Quantum Max Cut on a graph with 9 vertices and 16 edges, with weights

On 9 qubits, hᵢⱼ = (1 − SWAPᵢⱼ)/2 projects on a singlet. Bound the top eigenvalue λ of Σ w hᵢⱼ over the 16 edges:
w = 3 on 1–2, 1–5, 2–3, 2–4, 3–9, 4–5, 6–7, 6–9, 7–8, 8–9
w = 2 on 1–4, 3–4, 3–6, 4–7, 5–6, 6–8

Bounds are rounded outwards (lower ones down, upper ones up). Percentages come from the printed bounds, and the share of λ that the matching achieves is rounded down.

Any state's score bounds λ from below. A maximum cut, {1,3,4,6,8} | {2,5,7,9}, misses 1–4, 3–4, 3–6, 6–8, and scores 34/2 as a product state. Singlets on the matching 1–5, 2–3, 6–9, 7–8 leave 1/4 on the other edges, and score 12 + 30/4 = 19.5.

From above, a star of d edges has Σh ≤ (d+1)/2, so the positive parts of 2⟨h⟩ − 1 form a fractional matching. Its dual, yᵢ + yⱼ ≥ w with y = 2 on {2,5,7,9} and 1 on {1,3,4,6,8}, gives λ ≤ (42 + 13)/2 = 27.5.

Squares of Hermitian operators are nonnegative, and expand by h² = h and {hᵢⱼ, hᵢₖ} = (hᵢⱼ + hᵢₖ − hⱼₖ)/2. Images are under (1 8)(2 9)(4 6)(5 7).
  (3 − 2(h₁₂ + h₁₅) − h₁₄)² = 9 − 5(h₁₂ + h₁₅) − 3h₁₄ − (h₂₄ + h₄₅) − 2h₂₅, weight 57, 2 images
  (8 − 6h₁₂ − 4h₂₃ − 3h₂₄)² = 64 − 39h₁₂ − 30h₂₃ − 24h₂₄ − 12h₁₃ − 9h₁₄ − 6h₃₄, weight 17, 2 images
  (5 − h₂₄ − 2(h₃₄ + h₄₇) − 3h₄₅)² = 25 − 5.5h₂₄ − 10(h₃₄ + h₄₇) − 13.5h₄₅ − (h₂₃ + h₂₇) − 1.5h₂₅ − 3(h₃₅ + h₅₇) − 2h₃₇, weight 10, 2 images
  (8 − 4(h₁₅ + h₅₆) − 5h₄₅)² = 64 − 30(h₁₅ + h₅₆) − 35h₄₅ − 10(h₁₄ + h₄₆) − 8h₁₆, weight 18, 2 images
  (3 − 2(h₁₄ + h₁₅ + h₄₅))² = 9 − 6(h₁₄ + h₁₅ + h₄₅), weight 23, 2 images
  (3 − 2(h₂₃ + h₂₄ + h₃₄))² = 9 − 6(h₂₃ + h₂₄ + h₃₄), weight 73, 2 images
The weighted sum is ≥ 0, with constant 2×57×9 + 2×17×64 + 2×10×25 + 2×18×64 + 2×23×9 + 2×73×9 = 7734. Dropping non-edges, each coefficient of −h should reach 320w:
  1–2, 8–9: 57×5 + 17×39 = 948, short by 12 each
  1–4, 6–8: 57×3 + 17×9 + 18×10 + 23×6 = 642
  1–5, 7–8: 57×5 + 18×30 + 23×6 = 963
  2–3, 3–9: 17×30 + 10×1 + 73×6 = 958, short by 2 each
  2–4, 6–9: 57×1 + 17×24 + 10×5.5 + 73×6 = 958, short by 2 each
  3–4, 3–6: 17×6 + 10×10 + 73×6 = 640
  4–5, 6–7: 57×1 + 10×13.5 + 18×35 + 23×6 = 960
  4–7, 5–6: 10×10 + 18×30 = 640
Since h ≤ 1, λ ≤ (7734 + 32)/320 < 24.2688.

Diagonalization certifies 22.56453 ≤ λ ≤ 22.56454. Measured from the lower end, the stars are 22% off and these squares 7.6%. At level k of a hierarchy, a semidefinite program finds the best sum of squares of degree-k polynomials in Paulis or swaps:
  Pauli level 1 (20 moments): λ ≤ 30.4000, 35% off
  swap level 1 (218 moments): λ ≤ 23.0881, 2.3% off
  Pauli level 2 (218 moments, 0.1 s): λ ≤ 22.7573, 0.85% off
  swap level 1 plus products of two edges (763 moments, 1 s): λ ≤ 22.56454, <0.001% off

Uncertified ⟨h⟩ at swap level 1 (in brackets, the top eigenstate), for one edge of each symmetry class: 0.76 (0.75) on 1–2, 0.12 (0.04) on 1–4, 0.60 (0.61) on 1–5, 0.57 (0.55) on 2–3, 0.51 (0.59) on 2–4, 0.33 (0.18) on 3–4, 0.72 (0.77) on 4–5, 0.58 (0.51) on 4–7. The relaxation puts 12.188 on the 36 pairs within {1…9}, where a total spin ≥ 1/2 allows (9 − 1)(9 + 3)/8 = 12. That constraint alone gives 22.9090, closing 34% of the gap.

Total spin 9/2 scores 0. For each lower total spin S, the top eigenvalue, and its bound from swap level 1 with ⟨hS²⟩ = S(S+1)⟨h⟩ imposed:
  S = 7/2, irrep [8,1], dimension 9 − 1 = 8: x/2 ≈ 8.249, where x⁴ − 47x³ + 796x² − 5714x + 14580 = 0; bound 8.352
  S = 5/2, irrep [7,2], dimension 36 − 9 = 27: 15.012; bound 15.373
  S = 3/2, irrep [6,3], dimension 84 − 36 = 48: 19.500; bound 20.172
  S = 1/2, irrep [5,4], dimension 126 − 84 = 42: 22.565; bound 22.907
Only S = 1/2 has a bound reaching λ.

By the printed squares alone, the matching achieves 19.5/24.2688 ≥ 80.3% of λ.